An infinite Lieb-lattice sheet of Be, with a cell of 8 bohr and model ions

The sheet has two perpendicular axes of 8 bohr, and each cell holds Be at (0, 0, 0), (1/2, 0, 0), (0, 1/2, 0), given as two fractions of those axes and a height z in bohr. The atoms are clamped model ions, with Z = 2, r_c = 1 for Be. They repel as point charges, and attract an electron by −Z[erf(2r/r_c + 2) + erf(2r/r_c − 2)]/2r. Electrons, N = 6 per cell, move in all of three-dimensional space with kinetic energy p²/2 and repulsion 1/r (atomic units). Bound the ground-state energy per cell, e, in the limit of large periodic supercells. Then do the same for a second geometry (puckered sheet), with N = 8. That sheet has two perpendicular axes of 6 and 8.2 bohr, and each cell holds Be at ±(0, 0.09, 1.9), ±(1/2, 0.41, 1.9), given as two fractions of those axes and a height z in bohr.

Bounds are rounded outwards (lower ones down, upper ones up). Gaps, percentages and bounds on energy differences come from the printed numbers.

From below. Replace the repulsion by erf(r/s)/r with s = 2.3, which is smaller and has a positive Fourier transform. Its energy then lies above its tangent at any reference charge (Onsager). Neutralize each ion by Gaussian clouds ∝ exp(−r²/w²), with the charges 1.1 (w = 1.8) + 0.9 (w = 2.4). The electrons become independent, and a cloud of charge q adds q erf(r/√(w² + s²))/r to its ion's potential, which makes it short-ranged:

r | 0.7 | 1 | 3 | 4 | 6
Be | 0.15 | −0.29 | −0.11 | −0.034 | −0.0023

The constants per cell are −N/(s√π) = −1.472 for the electrons' self-energy, −1.818 for the clouds', and 0.628 from the leftover repulsions Σqq′ erfc(d/√(w² + w′² + s²))/d between sites at distance d. They come from these pairs, at unrounded d:

pair | d | number per cell | energy
Be–Be | 4.000 | 4 | 0.522
Be–Be | 5.657 | 4 | 0.094
Be–Be | 8.000 | 6 | 0.009
Be–Be | 8.944 | 8 | 0.003
others | – | – | 9×10⁻⁵

Neumann walls can only lower the levels, so cut space at a centred slab of thickness 12. Outside it the potential exceeds −0.0069, so nothing there lies below the Fermi level, −0.0656. Each screened ion's potential is negative from the walls on, so adding its mirror images lowers the potential inside and makes it periodic. Those bands are certified with 1491 cosine and plane waves, where a Schur complement for the others costs 0.00033 (partly a fixed safety margin on the levels), and on 81 k-points, where concavity in k costs 0.011. With both allowances they sum to at least −1.278, and the occupied ones, with all but the farthest waves' part of that complement, are:

band | parity | near k = 0 | sampled range | electrons | energy
1 | even in z | −0.362 | −0.362 to −0.269 | 2 | −0.651
2 | even in z | −0.092 | −0.239 to −0.092 | 2 | −0.385
3 | even in z | −0.073 | −0.210 to −0.046 | 1.51 | −0.191
4 | odd in z | −0.087 | −0.087 to 0.031 | 0.47 | −0.036
5 | even in z | −0.026 | −0.074 to 0.054 | 0.02 | −0.002
The energies total −1.265. Concavity, the farthest waves and rounding take off another 0.013.

From above. Take Bloch orbitals that vanish on the walls (1370 waves, periodic parts frozen around each of 25 k-points). Confining the electric field to the slab can only raise its energy (Thomson), which bounds the electrostatics by an Ewald sum over mirror images, whose cores only repel. The freezing damps exchange at separation r by no more than a factor 1 − (r/22)², and what lies beyond is negative and dropped.

trial state | kinetic | ions and Hartree ≤ | exchange ≤ | e ≤ | time
unpolarized | 1.373 | −2.934 | −1.178 | −2.73 | 7 s

The lower bound depends on the clouds as follows, each with its own s. The sums list the three constants in the order above, and gaps are relative to the trial state's exchange energy.

clouds | s | constants + bands | e ≥ | gap to −2.73, over 1.178 | time
points (w = 0) | 2.9 | −1.167 − 2.335 + 0.221 − 0.930 | −4.22 | 126% | 2 s
2 (w = 2.1) | 2.3 | −1.472 − 1.802 + 0.633 − 1.299 | −3.94 | 103% | 2 s
1.1 (w = 1.8) + 0.9 (w = 2.4) | 2.3 | −1.472 − 1.818 + 0.628 − 1.278 | −3.94 | 103% | 2 s

At fixed clouds, s trades two losses, measured here in the best trial state: the dropped repulsion erfc(r/s)/r, mirror images included, and the energy of the density's fluctuations about its mean.

s | dropped repulsion | fluctuations | constants + bands | e ≥
1 | 0.0989 | 2.29 | −3.385 − 2.196 + 0.316 − 0.206 | −5.48
1.6 | 0.258 | 1.13 | −2.116 − 2.032 + 0.425 − 0.512 | −4.24
2.3 | 0.540 | 0.609 | −1.472 − 1.818 + 0.628 − 1.278 | −3.94
2.9 | 0.853 | 0.401 | −1.167 − 1.641 + 0.866 − 2.137 | −4.08
3.4 | 1.16 | 0.299 | −0.996 − 1.507 + 1.107 − 2.924 | −4.32

The walls can also be moved in. The spreads are the electrons' uncertified rms z.

slab | potential outside ≥ | e ≥ (Neumann) | spread | e ≤ (Dirichlet) | spread
7 | −0.20 | −4.21 | some at the floor | −2.60 | 1.18
10 | −0.029 | −3.96 | 1.57 | −2.71 | 1.43
12 | −0.0069 | −3.94 | 1.53 | −2.73 | 1.48

So −3.94 ≤ e ≤ −2.73, a gap of 0.202 per electron. Per cell it is 103% of the trial exchange energy and 44% of the upper bound's size. Narrowing the slab to 7 costs 0.27 below and 0.13 above, and there the proved floor outside, which is not sharp, limits the Fermi level. At s = 2.3 the two losses make up 44.6% and 50.3% of the gap, and the band sum's allowances 0.9%, which leaves 4.2% for the rest.

The second sheet. With s = 2.2 and the clouds 2 (w = 2), the pair terms include 0.465 from 4 Be–Be at 3.986, 0.211 from 2 Be–Be at 4.077, 0.048 from 4 Be–Be at 6.000, 0.031 from 4 Be–Be at 6.332 and 0.062 from 8 Be–Be at 6.344. In a slab of 15, the floor outside is −0.0058 and the bands fill to −0.0544:

band | near k = 0 | sampled range | electrons | energy
1 | −0.390 | −0.390 to −0.220 | 2 | −0.650
2 | −0.251 | −0.326 to −0.184 | 2 | −0.484
3 | −0.110 | −0.174 to −0.094 | 2 | −0.277
4 | −0.067 | −0.158 to −0.040 | 1.7 | −0.149
5 | −0.044 | −0.076 to 0.024 | 0.26 | −0.017
6 | 0.048 | −0.057 to 0.055 | 0.04 | −0.002
The energies total −1.579. Concavity, the farthest waves and rounding take off another 0.016.

trial state | kinetic | ions and Hartree ≤ | exchange ≤ | e ≤ | time
unpolarized | 1.811 | −3.893 | −1.576 | −3.65 | 15 s

clouds | s | constants + bands | e ≥ | gap to −3.65, over 1.576 | time
points (w = 0) | 2.8 | −1.612 − 3.224 + 0.272 − 1.145 | −5.71 | 131% | 14 s
2 (w = 2) | 2.2 | −2.052 − 2.519 + 0.832 − 1.595 | −5.34 | 107% | 13 s

s | dropped repulsion | fluctuations | constants + bands | e ≥
0.99 | 0.133 | 3.10 | −4.559 − 3.012 + 0.383 − 0.226 | −7.42
1.5 | 0.319 | 1.66 | −3.009 − 2.820 + 0.520 − 0.538 | −5.85
2.2 | 0.729 | 0.874 | −2.052 − 2.519 + 0.832 − 1.595 | −5.34
2.8 | 1.22 | 0.567 | −1.612 − 2.268 + 1.230 − 2.933 | −5.59
3.3 | 1.73 | 0.419 | −1.368 − 2.077 + 1.656 − 4.245 | −6.04

slab | potential outside ≥ | e ≥ (Neumann) | spread | e ≤ (Dirichlet) | spread
11 | −0.11 | −5.43 | some at the floor | −3.55 | 2.25
13 | −0.026 | −5.35 | 2.40 | −3.63 | 2.39
15 | −0.0058 | −5.34 | 2.37 | −3.65 | 2.44

So −5.34 ≤ e ≤ −3.65, a gap of 0.211 per electron. Per atom (3 in the first cell and 4 in the second), the second energy minus the first lies between −0.43 and 0.41, though the upper bounds alone differ by −0.003.